The quadrupole moment Θ_xx of cytosine from energy bounds alone

Cytosine, C₄H₅N₃O, is the planar ring NH–C(O)–N–C(NH₂)–CH–CH, numbered 1 to 6 in that order, with O7 on C2 and N8 on C4. The ring atoms lie on a circle in the yz plane, with z pointing from its centre to N1 and numbers increasing from +z towards +y, and outside bonds are radial (120° angles within substituents). It has N1–C2 = 1.41, C2–N3 = 1.39, N3–C4 = 1.32, C4–C5 = 1.44, C5–C6 = 1.36, C6–N1 = 1.36, C2–O7 = 1.22, C4–N8 = 1.35, N–H = 1.01 and C–H = 1.09 Å. Ĥ is the Coulomb Hamiltonian of 10 π electrons (48 more are frozen) in 8 orbitals: π₁² π₂² π₃² π₄² π₅² of Hartree–Fock (RHF) in cc-pVDZ, and the 3 virtual π combinations closest to the STO-3G space. Its rounded integrals define a finite-basis problem, not the continuum one. Energies are in mEh, with totals counted from E(RHF) = −392.645 Eh. The Fock levels are π₁ −616 (28% on N1), π₂ −534 (43% on N8), π₃ −479 (36% on O7), π₄ −377 (41% on N8), π₅ −331 (30% on C5), π₆ 193 (37% on C6), π₇ 269 (38% on C2) and π₈ 427 (23% on C4). Percentages are uncertified weights of orbitals on atoms and, below, of vectors in excitations i → a of the RHF determinant (only the largest are listed).

ψ is the lowest of 1176 ¹A′ states (in Cs), and A is the quadrupole moment Θ_xx, ½Σq(3x² − r²) over all charges q, about the centre of nuclear charge (in ea₀²). Operators are projected on these states. Enclose ⟨A⟩ in ψ from the concavity of the lowest energy of Ĥ + λA, using a sharp floor under the second level and these trial states, found anew at each λ in fixed orbitals: Ritz vectors in the Hartree–Fock determinant's Krylov spaces. Bounds are rounded outwards. Widths are taken from the printed bounds; other table entries, intermediate steps and diagnostics use unrounded values.

As exceptions, the worked example's bounds on ⟨A⟩, its δ, each λ* and ratios quoted in the text come from the printed numbers. The Ritz bound U is rounded up, and Temple's L down.

Shell by shell, RHF gives −54.023 (nuclei and frozen electrons) + 2×3.057 (π₁) + 2×6.033 (π₂) + 2×5.430 (π₃) + 2×5.459 (π₄) + 2×4.425 (π₅) ≈ −5.22. A's spectrum lies between A₋ = −32.4 and A₊ = 9.9. With ψ as a trial state, the lowest ¹A′ level of Ĥ + λ(A + 5.2) obeys E₀(λ) ≤ E₀(0) + λ(⟨A⟩ + 5.2). So ⟨A⟩ is enclosed by a Ritz bound U ≥ E₀(0) and Temple's L = E − σ²/(β − E) ≤ E₀(±λ), where E and σ are a trial state's mean energy and spread. β is the second level (at λ = 0, 74% π₅ → π₆) rounded down, and is proved by an untimed Cholesky factorization after lifting the lowest state. λ is in mEh per ea₀².

Krylov 4 (4 functions) has U = −59.85. At λ = 5, L = −63.422 − 29.660²/(198 + 63.422) ≈ −66.79, so ⟨A⟩ ≥ −5.2 + (−66.79 + 59.85)/5 ≈ −6.6. At λ = −5, L = −59.568 − 28.900²/(207 + 59.568) ≈ −62.71, so ⟨A⟩ ≤ −5.2 + (−59.85 + 62.71)/5 ≈ −4.6.
λ | E | σ | β | L | ⟨A⟩
−20 | −76.34 | 42.2 | 190 | −83.03 | ≤ −4.0
−10 | −62.36 | 32.3 | 205 | −66.26 | ≤ −4.5
−5 | −59.57 | 28.9 | 207 | −62.71 | ≤ −4.6
−2 | −59.36 | 28.0 | 206 | −62.31 | ≤ −3.9
−1 | −59.54 | 27.9 | 205 | −62.48 | ≤ −2.5
0 | −59.85 | 27.9 | 205 | −62.79 | –
1 | −60.30 | 28.0 | 204 | −63.27 | ≥ −8.7
2 | −60.87 | 28.3 | 203 | −63.91 | ≥ −7.3
5 | −63.42 | 29.7 | 198 | −66.79 | ≥ −6.6
10 | −70.50 | 33.7 | 188 | −74.89 | ≥ −6.8
20 | −95.92 | 46.1 | 157 | −104.34 | ≥ −7.5

Summed over excited states, the uncertified curvature −E₀″(0) is χ = 2×1.42²/319 (66% π₄ → π₆) + 2×1.59²/377 (44% π₄ → π₇) + 2×3.40²/464 (37% π₂ → π₆) + 2×2.54²/538 (49% π₂ → π₇) + … ≈ 0.137. If the uncertainty δ = U − L(0) = 2.94 and χ stayed constant, ±λ would give a width of 2δ/λ + χλ, which is least, 1.8, at λ* = √(5.88/0.137) ≈ 6.6. Of the actual 2.0, rounding aside, about 48% comes from the errors of L, 35% from curvature and the rest from the error of U. Upper bounds E cannot replace L: doing so at λ = ±0.1 would claim [−5.5848, −5.5716], and miss the true −5.5658.

For each trial space, trying round λ in a range set by λ*, the excitation gap and A's spread, and with the width in units of 0.350, the distance from RHF's −5.216 to the uncertified true −5.566:
trial | dimension | ms each | δ | λ* | best λ tried | lower | upper | width
RHF | 1 | <0.1 | 280 | 64 | ±20 | −29 | A₊ | 110
Krylov 2 | 2 | 1 | 30 | 21 | ±20 | −10.2 | −2.1 | 23
Krylov 4 | 4 | 3 | 2.9 | 6.6 | ±5 | −6.6 | −4.6 | 5.7
Krylov 6 | 6 | 4 | 0.46 | 2.6 | ±2 | −5.92 | −5.17 | 2.1
Krylov 8 | 8 | 5 | 0.081 | 1.1 | ±1 | −5.72 | −5.41 | 0.89
Krylov 12 | 12 | 7 | 0.0014 | 0.14 | ±0.2 | −5.587 | −5.545 | 0.12

From Krylov 4 to Krylov 12, δ shrinks 2100-fold and the width 48-fold. The RHF value, −5.2163, is first excluded by Krylov 8, and Krylov 12 proves that correlation in this space lowers ⟨A⟩ by 0.328 to 0.371 ea₀². ⟨A⟩ is negative, as Krylov 2 is the first to prove. Of the uncertified shift, −0.350, changes of occupation (chiefly π₃ −0.035, π₅ −0.049, π₆ +0.058, π₇ +0.051 and π₈ +0.033) supply −0.137. The other −0.213 is off-diagonal, A_pq times the density matrix, with its largest terms from π₂–π₇ (2×1.90×(−0.0333) ≈ −0.13), π₃–π₇ (2×1.84×(−0.0294) ≈ −0.11) and π₂–π₆ (2×1.73×(−0.0294) ≈ −0.10).